Linear He₃⁵⁺ along a magnetic field of 2.4e10 T

Nuclei of charges 2, 2 and 2 are fixed on the z axis at −0.05, 0 and 0.05, at distances r₁, r₂ and r₃ from the electron. In atomic units the nonrelativistic electron has H = ½(p + A)² − 50000 − 2/r₁ − 2/r₂ − 2/r₃, with A = 50000(−y, x, 0), so B = 100000, and the lowest Landau level is at 0. In the 3D continuum, enclose E, the lowest level with L_z = −2.

Bounds, including those on constants and percentages, are rounded outwards (lower ones down, upper ones up), as are the least and greatest depths. Gaps and percentages come from the printed numbers.

A share 0.0052 of p²/2 holds the united charge's level n = 3 at −2/0.0052, and lowers the Landau level by 150000(1 − √0.9948) ≈ 391, so E ≥ −776.

The Landau level n costs 100000n. Let Vₙ(z) be the attraction's element between levels 0 and n. A unit charge at the origin has V₀ = √50000·[(3 − 4ζ² + 4ζ⁴)g + 6ζ − 4ζ³]/8, with ζ = √50000·|z| and g = √π exp(ζ²) erfc ζ. That peaks at (3/8)√(50000π) ≤ 148.7, where (Vₙ/V₀)² = 1/12, 3/128 and 5/512 for n = 1, 2, 3, and falls as 1/|z| − 0.00003/|z|³. On n ≥ 1, a computed matrix norm gives 1/r ≤ 0.53n√B, so the attraction uses at most 6·0.53/√100000 ≤ 0.011 of those levels' cost. Completing the square on them puts E between the lowest levels of the 1D wells V₀ (of all the nuclei) and
  W = V₀ + Y/0.989,  Y = Σ Vₙχₙ over all n ≥ 1.
Freezing z gives χₙ = Vₙ/(100000n), and Schur's test allows the smoothed χₙ = (100000n + ½p_z²)⁻¹Vₙ. The table's Y is summed from unrounded Vₙ.
z | axial attraction | V₀ | V₁ | V₂ | frozen Y | smoothed Y
0 | ∞ | 376 | 86.3 | 46 | 0.090 | 0.073
0.025 | 187 | 179 | 3.80 | 0.21 | 1.4e-4 | 1.6e-4
0.05 | ∞ | 357 | 86.1 | 46 | 0.090 | 0.073
0.052 | 1060 | 338 | 72.9 | 35 | 0.061 | 0.054
0.054 | 556 | 303 | 51.3 | 20 | 0.029 | 0.029
0.058 | 303 | 237 | 23.0 | 5.8 | 0.0055 | 0.0064
0.066 | 173 | 160 | 5.90 | 0.66 | 3.5e-4 | 4.1e-4
0.09 | 86.5 | 85.5 | 0.563 | 0.013 | 3.2e-6 | 3.3e-6
0.21 | 29.7 | 29.7 | 0.0141 | 1.9e-5 | 2.0e-9 | 2.0e-9

The nodes of u″ = −q²u, q² = 2(depth + ε), count the levels below ε. Take ε = −197 with the frozen W's greatest depth in each step, and ε = −137 with V₀'s least. Start from u′(0) = 0, by symmetry, and carry q and u′/u unrounded.
z | greatest | q | final u′/u | least | q | final u′/u
0 to 0.005 | 377 | 19.0 | −1.81 | 309 | 18.5 | −1.72
0.005 to 0.01 | 310 | 15.0 | −2.96 | 242 | 14.5 | −2.80
0.01 to 0.018 | 243 | 9.59 | −3.79 | 192 | 10.5 | −3.77
0.018 to 0.035 | 199 | 2.00 | −4.13 | 179 | 9.17 | −5.57
0.035 to 0.042 | 254 | 10.7 | −5.07 | 198 | 11.0 | −6.68
0.042 to 0.048 | 343 | 17.1 | −7.05 | 252 | 15.2 | −8.41
0.048 to 0.055 | 357 | 17.9 | −9.78 | 284 | 17.1 | −11.1
0.055 to 0.061 | 285 | 13.3 | −11.5 | 200 | 11.2 | −12.7
0.061 to 0.07 | 202 | 3.16 | −13.0 | 138 | 1.41 | −14.4
0.07 to 0.1 | 139 | 10.8i | −15.4 | 72.6 | 11.3i | −18.3
Beyond 0.1 the depths 72.9 and 0 add a node if u′/u < −15.8 and −16.6. With 0 and 1 nodes in z > 0, −197 ≤ E ≤ −137.

With fine steps, and χ₁ to χ_N smoothed and used in the trial f(z)(|0⟩ + Σχₙ|n⟩):
N | lower | upper | gap/binding | seconds
0 | −167.685 | −167.664 | 0.013% | 0.7
1 | −167.684 | −167.672 | 0.0072% | 0.7
3 | −167.6835 | −167.6738 | 0.0058% | 0.8
10 | −167.6835 | −167.6739 | 0.0057% | 0.8
Relative gaps use the electron's binding energy at the best upper bound, 167.6739, or about 4560 eV. The adiabatic approximation, which keeps V₀ alone, has its level between −167.6734 and −167.6641. So the fine steps account for a gap of at most 0.0056%, and that approximation misses between 0.00029% and 0.012% of the binding. The binding energy is overstated 4.6 times by the shared kinetic energy.

The adiabatic state has ⟨V₀⟩ ≈ 206 and √⟨z²⟩ ≈ 0.0585 (uncertified), and rms distance from the axis √(6/100000) ≈ 0.00775.

At spacing R the nuclei repel with 10/R:
R | E from | to | total from | to
0.0125 | −225.638 | −225.625 | 574.362 | 574.375
0.025 | −204.696 | −204.684 | 195.304 | 195.316
0.0375 | −184.725 | −184.714 | 81.941 | 81.953
0.05 | −167.684 | −167.673 | 32.316 | 32.327
0.075 | −141.603 | −141.594 | −8.270 | −8.260
0.1 | −123.145 | −123.137 | −23.145 | −23.137
0.2 | −84.963 | −84.957 | −34.963 | −34.957
These points don't bracket a minimum. A lone He⁺ with L_z = −2 has its lowest level between −48.646 and −48.641, below every total here.